Is there a complete gap above band 1 of a hexagonal lattice with space group P6/mmm?

An atom in the infinite continuum has H = −∇² + V with

V = −0.8 [cos x + cos y + cos(x − y)] + 0.5 [cos x + cos y + cos(x − y)] cos z.

The coordinates are the phases bᵢ·r of the cell's reciprocal basis, so ∇² = ∂x² + ∂x∂y + ∂y² + 1.5∂z², with energies in units of ħ²b₁²/2m. Reciprocal vectors G = (h, j, l) have integer entries, and |G|² = h² + hj + j² + 1.5l². Bound Δ = min E₂(k) − max E₁(k), over the whole Brillouin zone of the primitive cell.

Bounds are rounded outwards (lower ones down, upper ones up), and squared distances are rounded up. Percentages and bounds on Δ come from the printed numbers, unless marked “before rounding” or “by slope”.

Term by term, V ≥ v = −(0.8×3 + 0.5×3) = −3.9. Treated as separate oscillators (uncertified), the wells give Δ ≈ 2.0.

well at (in units of π) | per primitive cell | V | curvatures κ | quanta √(2κ) | lowest level
(0, 0, 1) | 1 | −3.90 | 1.95, 1.95, 2.25 | 1.97, 1.97, 2.12 | −0.87

Symmetry and time reversal leave 1/24 of the zone, a polyhedron with corners Γ = (0, 0, 0), M = (1/2, 0, 0), K = (1/3, 1/3, 0), A = (0, 0, 1/2), L = (1/2, 0, 1/2) and H = (1/3, 1/3, 1/2), where |k|² ≤ 17/24. Plane waves up to a cutoff give upper bounds. On the rest H(k) ≥ d(G) = (|G| − |k|max)² − 3.9. If every d exceeds 0.3, subtracting Σ V|G⟩⟨G|V/(d − 0.3) over them (Schur) gives a lower matrix, whose levels below 0.3 are lower bounds at every k. Where a coarse search puts the edges, the two matrices give:

G² up to | waves | least d | E₁ at H | E₂ at A
3 | 27 | (√4 − 0.842)² − 3.9 ≈ −2.6 | ≤ −0.935, no lower bound | ≤ −0.156, no lower bound
6 | 59 | (√7 − 0.842)² − 3.9 ≈ −0.6 | ≤ −1.156, no lower bound | ≤ −0.201, no lower bound
10.5 | 149 | (√12 − 0.842)² − 3.9 ≈ 3.0 | [−1.2233, −1.2169] | [−0.2474, −0.2450]
16.5 | 271 | (√17.5 − 0.842)² − 3.9 ≈ 7.3 | [−1.21947, −1.21924] | [−0.24615, −0.24600]

With 271 waves, the symmetry points and corners show that Δ ≤ −0.246 + 1.22 = 0.974:

k | levels for V = 0 | E₁ | E₂
Γ | 0, 1 (×6) | [−1.311, −1.310] | [0.172, 0.173]
M | 1/4 (×2) | [−1.306, −1.305] | [0.071, 0.072]
K | 1/3 (×3) | [−1.306, −1.305] | [0.099, 0.100]
A | 3/8 (×2) | [−1.223, −1.222] | [−0.247, −0.246]
L | 5/8 (×4) | [−1.220, −1.219] | [−0.225, −0.223]
H | 17/24 (×6) | [−1.220, −1.219] | [−0.222, −0.221]

In between, use that H(k) − |k|² is affine in k. Cut the domain into eight cells and freeze the lowest state of each centre. Its energy is at least E₁ and convex in k, so the corners prove E₁ ≤ −1.046:

corners (worst 6 cells) | top Ritz value there
Γ, A, L, (1/6, 1/6, 1/4) | −1.155, −1.114, −1.046, −1.246
(1/4, 0, 1/4), M, L, (1/6, 1/6, 1/4) | −1.251, −1.222, −1.088, −1.240
(1/6, 1/6, 1/4), (5/12, 1/6, 1/4), K, H | −1.226, −1.257, −1.229, −1.096
(1/6, 1/6, 1/4), A, L, H | −1.190, −1.104, −1.162, −1.140
(1/6, 1/6, 1/4), M, L, H | −1.224, −1.170, −1.131, −1.110
Γ, M, K, (1/6, 1/6, 1/4) | −1.198, −1.255, −1.233, −1.230

For E₂, cut the domain afresh, and in each cell add to the lower matrix a large multiple of the projector on the centre's lowest state. That has rank one, so the least eigenvalue μ is still at most E₂. For any point c, μ − |k − c|² is concave in k, so its least value at the corners bounds the whole cell. With rounded entries this gives E₂ ≥ −0.356, as the worst cell keeps the better bound that the same test gave on a larger cell, from which it was cut:

corners (worst 6 cells) | μ there | c | squared distance to c | least difference | bound kept from a larger cell
Γ, A, L, (1/6, 1/6, 1/4) | 0.125, −0.317, −0.302, −0.022 | (0.24, 0, 0.5) | 0.433, 0.058, 0.068, 0.115 | −0.375 | −0.356 on Γ, A, L, H
(1/4, 0, 1/4), M, L, (1/6, 1/6, 1/4) | −0.020, 0.054, −0.334, −0.017 | L | 0.157, 0.375, 0, 0.178 | −0.334 | –
(1/6, 1/6, 1/4), A, L, H | −0.089, −0.257, −0.235, −0.232 | (0.15, 0.15, 0.5) | 0.095, 0.068, 0.093, 0.101 | −0.333 | –
(1/6, 1/6, 1/4), (5/12, 1/6, 1/4), K, H | −0.017, −0.006, 0.089, −0.330 | H | 0.178, 0.115, 0.375, 0 | −0.330 | –
(1/6, 1/6, 1/4), M, L, H | −0.026, 0.066, −0.295, −0.294 | (0.42, 0.16, 0.49) | 0.149, 0.380, 0.020, 0.023 | −0.317 | –
Γ, M, K, (1/6, 1/6, 1/4) | 0.073, 0.035, 0.035, −0.042 | (0.2, 0.17, 0.14) | 0.133, 0.098, 0.096, 0.020 | −0.063 | –

Conversely, E₁ ≥ −1.21947 at H and E₂ ≤ −0.2460 at A, so Δ ≤ 0.97347. The slack is the distance to that, as a share of its size. Now bisect the worst cell repeatedly, each half keeping its parent's bound if that is better. Here the corner values and distances aren't rounded. For comparison, the last column uses only that √(E + 3.9) has slope at most 1 in k, with at least as many cells.

cells | max E₁ ≤ | min E₂ ≥ | Δ ≥ | slack | time | Δ ≥, by slope
3 + 3 | −0.982 | −0.433 | 0.549 | 44% | 0.1 s | −2.702
8 + 8 | −1.046 | −0.356 | 0.690 | 29% | 0.4 s | −1.659
40 + 40 | −1.177 | −0.267 | 0.910 | 6.5% | 2.1 s | −0.471
200 + 200 | −1.2123 | −0.2463 | 0.9660 | 0.77% | 11 s | 0.239
800 + 200 | −1.2182 | −0.2463 | 0.9719 | 0.16% | 17 s | 0.551

So 0.9719 ≤ Δ ≤ 0.97347, and the gap is complete. Before rounding, the cutoff's uncertainty in the two levels behind the upper bound makes up 26% of this interval. Discarding the cells whose bounds rule them out puts the minimum within 0.29 of A, up to symmetry. The oscillator estimate is about 2.1 times the gap.

The same proof at other depths gives:

V scaled by | max E₁ | min E₂ | Δ
0.25 | [0.367, 0.368] | [0.323, 0.326] | [−0.045, −0.041]
0.5 | [−0.094, −0.089] | [0.224, 0.225] | [0.313, 0.319]
0.75 | [−0.632, −0.623] | [0.023, 0.025] | [0.646, 0.657]
1 | [−1.21947, −1.2182] | [−0.2463, −0.2460] | [0.9719, 0.97347]

The gap opens between 0.25 and 0.5 times this depth.